The order of the low levels of BHe₂⁷⁺ (equilateral triangle, R = 0.5 bohr)

Two electrons move in the continuum around fixed nuclei: B, He(1) and He(2) form an equilateral triangle of side R, where R = 0.5. In atomic units Ĥ = h₁ + h₂ + 1/r₁₂, with h = −∇²/2 − 5/r_B − 2/r_He(1) − 2/r_He(2). Energies omit the nuclear repulsion, 4/0.5 + 2·10/0.5 = 48. The point group is C2v, with B at (0, 0, 0.19), He(1) at (0, 0.25, −0.24) and He(2) at (0, −0.25, −0.24). Levels are numbered 1¹A₁, 2¹A₁, … in each sector. How much of their order can be proved?

Bounds are rounded outwards (lower ones down, upper ones up). Gaps come from the printed numbers.

The states of h below −1.94 are counted by the eigenvalues above 1 of its Birman–Schwinger kernel. Expanding that in 1950 Sturmians, with a bound on the rest, shows that eigenvalue number 31 is at most 0.932, so there are only 30: 13×a₁ + 7×b₂ + 7×b₁ + 3×a₂. Gaussian orbitals |i⟩ approximate those, and 5×a₁ + 3×b₁ + 2×b₂ + a₂ more allow for correlation. Bounds on their residuals prove h ≥ Σ eᵢ|i⟩⟨i| − 1.94(1 − P), where P projects on all 41. These are the main ones used below, with their radius about the centre of charge, their mean inverse distance from each kind of centre (which shows where they sit) and their e:

orbital | √⟨r²⟩ | ⟨1/r_B⟩ | ⟨1/r_He(1)⟩ | e
1a₁ | 0.356 | 4.88 | 2.26 | −20.868
2a₁ | 0.591 | 2.35 | 2.43 | −11.075
1b₂ | 0.679 | 1.78 | 2.03 | −9.354
1b₁ | 0.750 | 1.70 | 1.50 | −8.295
3a₁ | 1.0 | 1.55 | 1.11 | −7.025
4a₁ | 1.3 | 1.04 | 1.09 | −4.771
2b₂ | 1.2 | 1.09 | 1.12 | −4.740
5a₁ | 1.3 | 1.00 | 0.97 | −4.533
2b₁ | 1.3 | 0.99 | 0.96 | −4.459

Without repulsion a configuration has its bare energy, the sum of its e. A state with an electron outside P is only known to lie above −20.868 − 1.94 = −22.808, a ceiling on every bound from these orbitals. Bazley's projection restores part of the repulsion: by Cauchy–Schwarz, 1/r₁₂ is at least the operator that is (Q r₁₂ Q)⁻¹ on a set Q of configurations and 0 elsewhere, so that replacement lowers every level. Here Q holds all 1681 products, and the true Ĥ in the same space gives upper bounds (41 s). Each gap is relative to the level's distance below the one-electron ion at −20.866.

level | leading configuration (uncertified) | its bare energy | lower | upper | gap
1¹A₁ | (1a₁)² 99% | −20.868 − 20.868 = −41.736 | −38.957 | −38.738 | 1.2%
1³A₁ | 1a₁ 2a₁ over 99% | −20.868 − 11.075 = −31.943 | −30.388 | −30.357 | 0.33%
2¹A₁ | 1a₁ 2a₁ 98% | −20.868 − 11.075 = −31.943 | −29.846 | −29.689 | 1.8%
1³B₂ | 1a₁ 1b₂ over 99% | −20.868 − 9.354 = −30.222 | −28.741 | −28.710 | 0.40%
1¹B₂ | 1a₁ 1b₂ 98% | −20.868 − 9.354 = −30.222 | −28.462 | −28.362 | 1.3%
1³B₁ | 1a₁ 1b₁ 99% | −20.868 − 8.295 = −29.163 | −27.749 | −27.726 | 0.34%
1¹B₁ | 1a₁ 1b₁ 98% | −20.868 − 8.295 = −29.163 | −27.532 | −27.464 | 1.0%
2³A₁ | 1a₁ 3a₁ 99% | −20.868 − 7.025 = −27.893 | −26.748 | −26.728 | 0.34%
3¹A₁ | 1a₁ 3a₁ 97% | −20.868 − 7.025 = −27.893 | −26.585 | −26.513 | 1.3%
3³A₁ | 1a₁ 4a₁ 93% | −20.868 − 4.771 = −25.639 | −24.793 | −24.767 | 0.67%
4¹A₁ | 1a₁ 4a₁ 94% | −20.868 − 4.771 = −25.639 | −24.715 | −24.651 | 1.7%
2³B₂ | 1a₁ 2b₂ 97% | −20.868 − 4.740 = −25.608 | −24.641 | −24.598 | 1.2%
2¹B₂ | 1a₁ 2b₂ 96% | −20.868 − 4.740 = −25.608 | −24.628 | −24.576 | 1.4%
4³A₁ | 1a₁ 5a₁ 92% | −20.868 − 4.533 = −25.401 | −24.510 | −24.477 | 0.91%
5¹A₁ | 1a₁ 5a₁ 95% | −20.868 − 4.533 = −25.401 | −24.495 | −24.455 | 1.1%
2³B₁ | 1a₁ 2b₁ 97% | −20.868 − 4.459 = −25.327 | −24.434 | −24.403 | 0.88%
2¹B₁ | 1a₁ 2b₁ 97% | −20.868 − 4.459 = −25.327 | −24.421 | −24.383 | 1.1%

The same calculation puts every other level at −24.353 or above, so exactly 9·1 + 8·3 = 33 states lie lower, counting each level's spin and spatial degeneracy. The proved order is 1¹A₁ < 1³A₁ < 2¹A₁ < 1³B₂ < 1¹B₂ < 1³B₁ < 1¹B₁ < 2³A₁ < 3¹A₁ < 3³A₁ < 4¹A₁ < {2³B₂, 2¹B₂} < {4³A₁, 5¹A₁} < {2³B₁, 2¹B₁}, with overlapping enclosures in braces.

Separate Temple–Lehmann bounds with correlated Gaussians narrow 1¹A₁ to [−38.7482734, −38.7482534], 1³A₁ to [−30.359679, −30.359504] and 1³B₂ to [−28.713327, −28.713108].

Where one configuration makes up at least half of both a triplet and a singlet of the same symmetry, the best of these enclosures test Hund's rule. The means are those of the pure configuration in each spin:

configuration | levels | ⟨r₁₂⟩ | ⟨1/r₁₂⟩ | singlet − triplet | lower level
1a₁ 2a₁ | 1³A₁, 2¹A₁ | 0.721, 0.594 | 1.61, 2.35 | [0.513504, 0.670679] | triplet
1a₁ 1b₂ | 1³B₂, 1¹B₂ | 0.760, 0.666 | 1.54, 1.96 | [0.251108, 0.351327] | triplet
1a₁ 1b₁ | 1³B₁, 1¹B₁ | 0.800, 0.724 | 1.48, 1.80 | [0.194, 0.285] | triplet
1a₁ 3a₁ | 2³A₁, 3¹A₁ | 0.982, 0.958 | 1.19, 1.46 | [0.143, 0.235] | triplet
1a₁ 4a₁ | 3³A₁, 4¹A₁ | 1.35, 1.34 | 0.914, 1.03 | [0.052, 0.142] | triplet
1a₁ 2b₂ | 2³B₂, 2¹B₂ | 1.13, 1.13 | 1.05, 1.09 | [−0.030, 0.065] | undecided
1a₁ 5a₁ | 4³A₁, 5¹A₁ | 1.27, 1.27 | 0.941, 0.985 | [−0.018, 0.055] | undecided
1a₁ 2b₁ | 2³B₁, 2¹B₁ | 1.24, 1.23 | 0.961, 0.993 | [−0.018, 0.051] | undecided